Which operators carry a lower bound: 4 electrons in 4 orbitals of the molecule CNC=C=O with its C3–C4 bond stretched to 3.30 Å

The molecule C₃H₅NO (SMILES CNC=C=O, with its heavy atoms numbered from the left), with its C3–C4 bond stretched from 1.30 to 3.30 Å. Bond lengths in Å: N–C3 1.42. We keep 4 electrons in 4 atom-centred combinations of RHF/6-31G orbitals, and freeze the other 34. They are 1 = sp(N→C3), 2 = sp(C3→N), 3 = sp(C3), 4 = p(C3).

Let a_p and b_p remove an up and a down electron from orbital p, and E_pq = a_p†a_q + b_p†b_q. Then H = Σ h_pq E_pq + ½ Σ (pq|rs) (E_pq E_rs − δ_qr E_ps) is defined by these rounded integrals, with h_pq = h_qp and (pq|rs) = (qp|rs) = (rs|pq). Any others are set to zero. That can drop small repulsion integrals, apart from their mean field, which we add to h. With that and the rounding, this H is only a model of the active space. Energies are in millihartree.
h11 = −1932, h22 = −1993, h33 = −1884, h44 = −1752, h12 = −520, h13 = −55, h14 = −15, h23 = −144, h24 = 10, h34 = −4
(11|11) = 945, (11|22) = 522, (11|33) = 343, (11|44) = 428, (22|22) = 778, (22|33) = 548, (22|44) = 581, (33|33) = 655, (33|44) = 519, (44|44) = 568
(12|12) = 15, (13|13) = 7, (14|14) = 8, (23|23) = 49, (24|24) = 49, (34|34) = 65
(11|12) = 11, (11|13) = −45, (11|14) = −3, (11|23) = 36, (11|24) = 6, (11|34) = 4, (22|12) = 25, (22|23) = 37, (22|24) = 5, (33|12) = −6, (33|13) = 19, (33|14) = −2, (33|23) = 7, (33|24) = 6, (44|13) = 4, (44|14) = −3, (44|23) = 15, (44|24) = 6, (44|34) = 2
(12|23) = 8, (13|23) = −7, (14|24) = −3, (24|34) = 27

E₀ is the lowest energy of this finite-basis H for 4 electrons with total spin 0. ⟨H⟩ is linear in the moments γ_pq = ⟨E_pq⟩ and Γ(pq|rs) = ⟨E_pq E_rs⟩ − δ_qr γ_ps, the spin-free one- and two-electron reduced density matrices (RDMs). As H is real, we can take the state to be real, with γ_pq = γ_qp and Γ(pq|rs) = Γ(rs|pq) = Γ(qp|sr). Minimizing ⟨H⟩ over all values of the moments that meet a chosen set of necessary conditions is a semidefinite program, and gives a lower bound (the variational 2-RDM method, or bootstrap).

Our operators are the excitations E_pq, the triplet excitations M_pq = √6 b_p†a_q, the singlet pairs S_pq = b_q a_p + b_p a_q, the triplet pairs T_pq = √6 a_q a_p, the hole pairs S† and T†, and c_p = √2 a_p and c†. The square roots only clear fractions. Averaging a state over all directions of its spin leaves γ and Γ unchanged, so we always do so, for trial states too. Then γ and Γ determine the averages of our operators' products. Normal ordering gives
⟨E_pq†E_rs⟩ = δ_pr γ_qs + Γ(qp|rs)
⟨S_pq†S_rs⟩ = Γ(pr|qs) + Γ(ps|qr)

The N-representability conditions that we impose are:
- Sum rules, two for the number of electrons and one for the total spin: R = Σ γ_pp − 4, R_pq = Σ_r Γ(pq|rr) − 3γ_pq and V_pq = Σ_r Γ(pr|rq) are zero.
- Box bounds: 0 ≤ γ_pp ≤ 2, 0 ≤ Γ(pp|qq) ≤ 4, and any other γ is within ±1 and Γ within ±2.
- ⟨A†A⟩ ≥ 0 for each single operator A above.
- The square O†O has ⟨O†O⟩ ≥ 0 for every real combination O of the operators in a chosen basis, so that their moment matrix ⟨A†B⟩ is positive semidefinite. It has a block for each type of operator, and the constant 1 counts as type E. Complete blocks give the P (S, T), Q (S†, T†) and G (E, M) conditions.

This H is small enough to diagonalize, so we do that first. To make a trial state, we take the main kets of the exact lowest state, and optimize and round their amplitudes. This trial state, which we don't normalize, gives an upper bound. In its kets, pq creates the singlet pair a_p†b_q† + a_q†b_p†, and pp creates a_p†b_p†.
ψ = 100|11 33⟩ + 96|12 33⟩ + 66|22 33⟩ − 14|12 44⟩ − 13|11 44⟩ − 10|22 44⟩ − 4|11 22⟩ − 3|13 22⟩ − 2|33 44⟩
Its energy is U ≈ −5664.563, and its correlation energy, counted from the determinant of its most occupied natural orbitals, is 24. The orbitals hold 1.17, 0.83, 1.96 and 0.04 electrons. By the gap we mean U minus the lower bound, and by a gain or loss a rise or fall of the lower bound. We also use E₀ to judge our progress and decide when to stop.

We start with all 73 operators in the basis. The bound is then −5665.870, and the gap is 1.307. Adding the T1 and T2 conditions as well, ⟨O†O + OO†⟩ ≥ 0 for every cubic O, would leave 0.193. The question is which of our operators the bound needs, if we let the gap grow to a limit of about 4.2. Choices are made before rounding, and ties or very near ties are broken arbitrarily. Gains, losses and computed bounds follow from the rounded gaps, so a very small gain or loss shows as zero. Moments, matrix entries, weights and other diagnostics are each rounded from unrounded values, so they can disagree in the last digits, or show as zero when small. Numbers are computed in floating point unless they are called proved. Proved bounds are rounded outwards, and the windows between them come from the printed numbers, as do percentages. By the minimizer we mean the optimal moments, taken near their analytic centre if they aren't unique.

Leaving aside the smallest blocks:
block | operators | gap without it | gap with no other block
E | 17 | 3.18 | 47.8
M | 16 | 3.44 | 26.09
S | 10 | 3.21 | 605
S† | 10 | 2.929 | 487
T | 6 | 1.307 | 1277
T† | 6 | 1.307 | 1277

The dual solution is a certificate: it writes ⟨H⟩ as the bound plus nonnegative terms, such as weighted squares. A term's slack is its value in ψ, so the slacks add up to the gap and show where the bound, or ψ, falls short. In a tight certificate, an operator's square can therefore have a large weight only if the operator nearly annihilates ψ. A certificate's split into squares isn't unique, so squares that we quote in different places can come from different splits.

These are some of the certificate's main squares:
weight | operator | slack
186 | S12 − 0.59 S22 − 0.58 S11 − 0.04 S44 + … | 0.07
161 | E22 + 0.45 E12 − 0.33 E21 − 1.18 + … | 0.26
144 | E11 − 0.48 E12 + 0.37 E21 − 0.87 + … | 0.18
116 | S11† + 0.69 S12† − 0.07 S13† − 0.06 S23† + … | 0.06
113 | M22 + 0.73 M11 − 0.33 M21 − 0.11 M12 + … | 0.11
43 | S12† + 0.97 S22† + 0.13 S23† − 0.04 S34† + … | 0.06
25 | M12 + 0.73 M21 − 0.2 M13 − 0.16 M23 + … | 0.04
The operator S12 − 0.8 S11 takes an electron from the antibonding combination of sp(C3→N) and sp(N→C3), φ2 − 0.8φ1 (where φ_p is orbital p), which holds only 0.016 electrons. So its square averages to only 0.035 in ψ, against 1.1 for S12 alone.
The operator E22 − 0.8 E21 takes an electron from the antibonding combination of sp(C3→N) and sp(N→C3), φ2 − 0.8φ1, which holds only 0.016 electrons. So its square averages to only 0.034 in ψ, against 1.1 for E22 alone.
The operator E11 − 1.2 E12 takes an electron from the antibonding combination of sp(N→C3) and sp(C3→N), φ1 − 1.2φ2, which holds only 0.015 electrons. So its square averages to only 0.050 in ψ, against 1.8 for E11 alone.

Losses from leaving out sum rules instead: the R_pp → 0.000; the other R_pq → 0.000; the spin rules → 0.290; all but R → 0.462.

We first remove the whole of blocks T, T†, c and c†, which leaves a gap of 1.313. We then try removing each operator in turn, and drop E44, M44, S14, S23, S24† and S34†, which add little. That leaves a gap of 1.319. From here we remove one operator at a time. Removing an operator is like adding an infinite ε to its diagonal entry in the moment matrix. As ε grows, the bound falls at the rate Z, the operator's diagonal entry in the certificate's Gram matrix. But Z shrinks as other operators take over, at first over the range r = −Z/(dZ/dε). So Zr is a rough guide to the loss. It is usually too low, and far too low if the others can't take over fully. One extra solve gives Z and r for every operator, from the interior-point solver's Hessian on the central path at a barrier weight of gap/200. The first time, we try every removal by solving again. After that we try the four with the least Zr, five at random, and those that lost least when last tried. We take the one that loses least, and the tables show it with a random sample of the others that we tried.

Next we remove M31, which leaves a gap of 1.325.

With 46 operators left, the gap is 1.325. We try 9 removals, and show 8.
operator | Z | r | Zr | loss
E21 | 38 | 0.014 | 0.53 | 1.114
E32 | 4.5 | 0.016 | 0.072 | 0.137
E41 | 1.4 | 0.0092 | 0.013 | 0.015
E42 | 2.5 | 0.0063 | 0.016 | 0.021
M14 | 1.3 | 0.018 | 0.023 | 0.042
S33 | 0.30 | 0.81 | 0.24 | 1.74
S34 | 3.1 | 0.0024 | 0.007 | 0.009
S12† | 99 | 0.0066 | 0.65 | 1.653
We remove S34, which takes a singlet pair from sp(C3) and p(C3).
The new minimizer has Γ(23|24) = 0.005 (0.000 in ψ; coefficient 0 in ⟨H⟩). For A = S34, B = S22 and C = S12,
⟨A†A⟩ = Γ(33|44) + Γ(34|43) = 0.002
⟨A†B⟩ = 2Γ(23|24) = 0.0091, ⟨B†B⟩ = 2Γ(22|22) = 0.532
⟨A†C⟩ = Γ(13|24) + Γ(14|23) = −0.004, ⟨B†C⟩ = 2Γ(12|22) = 0.774, ⟨C†C⟩ = Γ(11|22) + Γ(12|21) = 1.135
So O = A − 0.8B + 0.5C has ⟨O†O⟩ = −0.012, against 0.0061 in ψ.

Next we remove S24, which leaves a gap of 1.339.

With 44 operators left, the gap is 1.339. We try 10 removals, and show 7.
operator | Z | r | Zr | loss
E31 | 4.4 | 0.014 | 0.062 | 0.121
E41 | 1.6 | 0.0090 | 0.014 | 0.017
E42 | 2.8 | 0.0061 | 0.017 | 0.022
M21 | 25 | 0.0025 | 0.063 | 0.211
M33 | 31 | 0.0037 | 0.11 | 0.279
M43 | 0.18 | 0.15 | 0.027 | 0.021
S23† | 7.2 | 0.014 | 0.10 | 0.177
We remove E41, which moves an electron from sp(N→C3) to p(C3).

With 43 operators left, the gap is 1.356. We try 10 removals, and show 6.
operator | Z | r | Zr | loss
E42 | 0.051 | 0.45 | 0.023 | 0.030
S44 | 4.4 | 0.0068 | 0.030 | 0.800
S12† | 97 | 0.0067 | 0.65 | 1.75
S13† | 13 | 0.022 | 0.29 | 0.211
S14† | 0.020 | 0.91 | 0.018 | 0.026
S33† | 64 | 0.011 | 0.70 | 0.889
We remove S14†, which puts a singlet pair into sp(N→C3) and p(C3).

With 42 operators left, the gap is 1.382. We try 14 removals, and show 8.
operator | Z | r | Zr | loss
E22 | 168 | 0.0013 | 0.22 | 0.455
E33 | 2.3 | 0.18 | 0.41 | 1.117
E42 | 0.052 | 0.46 | 0.024 | 0.032
E43 | 0.75 | 0.085 | 0.064 | 0.446
M12 | 24 | 0.0016 | 0.038 | 0.049
M41 | 1.6 | 0.085 | 0.14 | 1.590
M42 | 2.4 | 0.067 | 0.16 | 2.01
S44 | 4.5 | 0.0065 | 0.029 | 0.797
We remove E42, which moves an electron from sp(C3→N) to p(C3).

With 41 operators left, the gap is 1.414. We try 11 removals, and show 6.
operator | Z | r | Zr | loss
E11 | 162 | 0.0012 | 0.19 | 0.222
E14 | 7.4 | 0.010 | 0.074 | 0.055
E24 | 12 | 0.0068 | 0.082 | 0.063
M21 | 24 | 0.0025 | 0.060 | 0.203
S44 | 4.8 | 0.0062 | 0.030 | 0.802
S11† | 120 | 0.0050 | 0.60 | 0.477
We remove E14, which moves an electron from p(C3) to sp(N→C3).
The new minimizer has Γ(24|43) = −0.005 (0.000 in ψ; coefficient 54 in ⟨H⟩, counting every term with this moment) and Γ(24|42) = −0.024 (−0.018 in ψ; coefficient 49 in ⟨H⟩). For A = E34, B = E24, C = E14 and D = E43,
⟨A†A⟩ = γ44 + Γ(34|43) = 0.0462
⟨A†B⟩ = Γ(24|43) = −0.0048, ⟨B†B⟩ = γ44 + Γ(24|42) = 0.0208
⟨A†C⟩ = Γ(14|43) = −0.0018, ⟨B†C⟩ = Γ(14|42) = −0.0177, ⟨C†C⟩ = γ44 + Γ(14|41) = 0.0237
⟨A†D⟩ = Γ(34|34) = −0.2817, ⟨B†D⟩ = Γ(24|34) = −0.011, ⟨C†D⟩ = Γ(14|34) = −0.008, ⟨D†D⟩ = γ33 + Γ(34|43) = 1.96
So O = A + 0.8B + 0.7C + 0.15D has ⟨O†O⟩ = −0.0036, against 0.0014 in ψ.

With 40 operators left, the gap is 1.469. We try 11 removals, and show 6.
operator | Z | r | Zr | loss
E24 | 0.67 | 0.016 | 0.011 | 0.014
E34 | 1.8 | 0.0045 | 0.008 | 0.120
E43 | 0.053 | 0.22 | 0.012 | 0.569
M12 | 19 | 0.0021 | 0.040 | 0.161
M24 | 1.9 | 0.028 | 0.053 | 1.111
S44 | 6.2 | 0.0048 | 0.030 | 0.860
We remove E24, which moves an electron from p(C3) to sp(C3→N). That makes M12 matter more: its loss rises from 0.161 to 0.311.

With 39 operators left, the gap is 1.483. We try 11 removals, and show 7.
operator | Z | r | Zr | loss
E23 | 6.5 | 0.021 | 0.14 | 0.232
E31 | 4.1 | 0.011 | 0.045 | 0.106
E32 | 6.0 | 0.016 | 0.10 | 0.198
E34 | 1.2 | 0.0072 | 0.009 | 0.114
E43 | 0.039 | 0.36 | 0.014 | 0.558
S23† | 15 | 0.017 | 0.26 | 0.280
S33† | 63 | 0.010 | 0.63 | 1.273
We remove E31, which moves an electron from sp(N→C3) to sp(C3).

Next we remove these, with the gap after each: E34 → 1.689; E11 → 1.858.

With 36 operators left, the gap is 1.858. We try 20 removals, and show 8.
operator | Z | r | Zr | loss
E22 | 209 | 0.0076 | 1.6 | 2.40
E32 | 3.6 | 0.026 | 0.094 | 0.155
E43 | 0.028 | 8.4 | 0.24 | 0.982
M13 | 13 | 0.18 | 2.3 | 5.87
M14 | 5.5 | 0.052 | 0.29 | 3.04
M21 | 26 | 0.014 | 0.36 | 1.40
S12 | 225 | 0.035 | 7.9 | 10.43
S11† | 153 | 0.022 | 3.4 | 5.18
We remove E32, which moves an electron from sp(C3→N) to sp(C3).

With 35 operators left, the gap is 2.013. We try 10 removals, and show 7.
operator | Z | r | Zr | loss
E12 | 40 | 0.024 | 1.0 | 1.92
E13 | 3.7 | 0.050 | 0.19 | 0.563
E23 | 3.2 | 0.076 | 0.24 | 0.710
M32 | 4.3 | 0.086 | 0.37 | 0.732
M43 | 0.51 | 0.70 | 0.36 | 0.969
S11† | 160 | 0.023 | 3.7 | 5.28
S23† | 19 | 0.022 | 0.42 | 0.937
We remove E13, which moves an electron from sp(C3) to sp(N→C3).

With 34 operators left, the gap is 2.576. We try 11 removals, and show 7.
operator | Z | r | Zr | loss
E23 | 0.11 | 0.76 | 0.084 | 0.149
M11 | 55 | 0.020 | 1.1 | 7.24
M12 | 70 | 0.017 | 1.2 | 1.64
M32 | 10 | 0.12 | 1.2 | 1.40
S22 | 32 | 0.010 | 0.32 | 0.59
S11† | 121 | 0.023 | 2.8 | 6.45
S13† | 20 | 0.023 | 0.46 | 2.91
We remove E23, which moves an electron from sp(C3) to sp(C3→N).

With 33 operators left, the gap is 2.725. We try 11 removals, and show 6.
operator | Z | r | Zr | loss
M24 | 6.2 | 0.021 | 0.13 | 7.52
S12 | 179 | 0.035 | 6.3 | 10.87
S22 | 38 | 0.010 | 0.38 | 0.67
S44 | 20 | 0.0056 | 0.11 | 0.69
S13† | 22 | 0.018 | 0.40 | 2.94
S23† | 16 | 0.014 | 0.22 | 0.70
We remove S22, which takes a singlet pair from sp(C3→N).
The new minimizer has Γ(23|23) = −0.049 (−0.023 in ψ; coefficient 49 in ⟨H⟩) and Γ(24|24) = −0.011 (−0.005 in ψ; coefficient 49 in ⟨H⟩). For A = S22, B = S44, C = S12 and D = S33,
⟨A†A⟩ = 2Γ(22|22) = 0.525
⟨A†B⟩ = 2Γ(24|24) = −0.022, ⟨B†B⟩ = 2Γ(44|44) = 0.101
⟨A†C⟩ = 2Γ(12|22) = 0.772, ⟨B†C⟩ = 2Γ(14|24) = −0.046, ⟨C†C⟩ = Γ(11|22) + Γ(12|21) = 1.136
⟨A†D⟩ = 2Γ(23|23) = −0.098, ⟨B†D⟩ = 2Γ(34|34) = −0.605, ⟨C†D⟩ = 2Γ(13|23) = 0.103, ⟨D†D⟩ = 2Γ(33|33) = 3.88
So O = A + 0.8B − 0.7C + 0.2D has ⟨O†O⟩ = −0.025, against 0.021 in ψ.

With 32 operators left, the gap is 3.40. We try 9 removals, and show 6.
operator | Z | r | Zr | loss
E22 | 179 | 0.013 | 2.3 | 1.93
E43 | 0.032 | 5.3 | 0.17 | 0.65
M11 | 52 | 0.015 | 0.78 | 8.18
M43 | 0.18 | 1.3 | 0.23 | 0.56
S44 | 2.5 | 0.010 | 0.025 | 0.52
S23† | 15 | 0.015 | 0.23 | 0.85
We remove S44, which takes a singlet pair from p(C3).
The new minimizer has Γ(14|14) = −0.031 (−0.010 in ψ; coefficient 8 in ⟨H⟩) and Γ(14|24) = −0.004 (−0.015 in ψ; coefficient −6 in ⟨H⟩). For A = S44, B = S11, C = S12 and D = S33,
⟨A†A⟩ = 2Γ(44|44) = 0.118
⟨A†B⟩ = 2Γ(14|14) = −0.062, ⟨B†B⟩ = 2Γ(11|11) = 1.20
⟨A†C⟩ = 2Γ(14|24) = −0.008, ⟨B†C⟩ = 2Γ(11|12) = 1.162, ⟨C†C⟩ = Γ(11|22) + Γ(12|21) = 1.13
⟨A†D⟩ = 2Γ(34|34) = −0.64, ⟨B†D⟩ = 2Γ(13|13) = −0.06, ⟨C†D⟩ = 2Γ(13|23) = 0.11, ⟨D†D⟩ = 2Γ(33|33) = 3.86
So O = A + 0.8B − 0.8C + 0.2D has ⟨O†O⟩ = −0.12, against 0.009 in ψ.

Every removal that we try now would take the gap past our limit, so we stop. A check of all the removals shows that the cheapest, of S13, would raise it to 4.56. We end with these 31 operators, for which the bound is −5668.48 and the gap is 3.92:
Block E: 1, E12, E21, E22, E33, E43
Block M: all but M31 and M44
Block S: S11, S12, S13, S33
Block S†: all but S14†, S24† and S34†

Losses don't add. Two operators that can stand in for each other lose more together than the sum, and two that need each other lose less. We try a random 40 of the 317 pairs that share an orbital or a block. These are the three that lose most relative to the sum, the two that lose least, and three more at random:
A | B | without A | without B | without both
E12 | E21 | 1.64 | 1.87 | 1.88
E12 | E43 | 1.64 | 0.77 | 1.79
E43 | M13 | 0.77 | 15.62 | 16.38
M13 | M32 | 15.62 | 1.98 | 103.4
M23 | M43 | 4.35 | 0.67 | 7.27
M24 | S22† | 14.93 | 2.36 | 112.7
M32 | M34 | 1.98 | 13.44 | 20.82
M34 | S44† | 13.44 | 5.46 | 131.5

The sum-of-squares certificate for the conditions that we chose, rounded to rational numbers and verified in exact arithmetic, proves E₀ ≥ −5668.49. These are some of its main squares:
weight | operator | slack
178 | E22 + 0.49 E12 − 0.36 E21 − 1.25 + … | 0.44
137 | S12† + 0.93 S11† + 0.37 S22† − 0.1 S13† + … | 0.14
134 | S12 − 0.97 S11 − 0.04 S33 + 0.04 S13 | 0.64
87 | M12 + 0.37 M22 − 0.21 M13 + 0.16 M21 + … | 0.24
71 | M11 + 0.88 M22 + 0.4 M33 + 0.27 M32 + … | 0.42
13 | M22 − 0.98 M21 − 0.33 M32 + 0.29 M24 + … | 0.44
The operator S12† + 0.8 S22† puts an electron into the bonding combination of sp(N→C3) and sp(C3→N), φ1 + 0.8φ2, which already holds 1.99 electrons. So its square averages to only 0.033 in ψ, against 1.1 for S12† alone.

With the trial state, we have proved −5668.49 ≤ E₀ ≤ −5664.56, a window of 3.93, or 16% of ψ's correlation energy. Our earlier diagonalization gave E₀ ≈ −5664.76, so the lower bound is off by 3.73 and the upper by 0.20.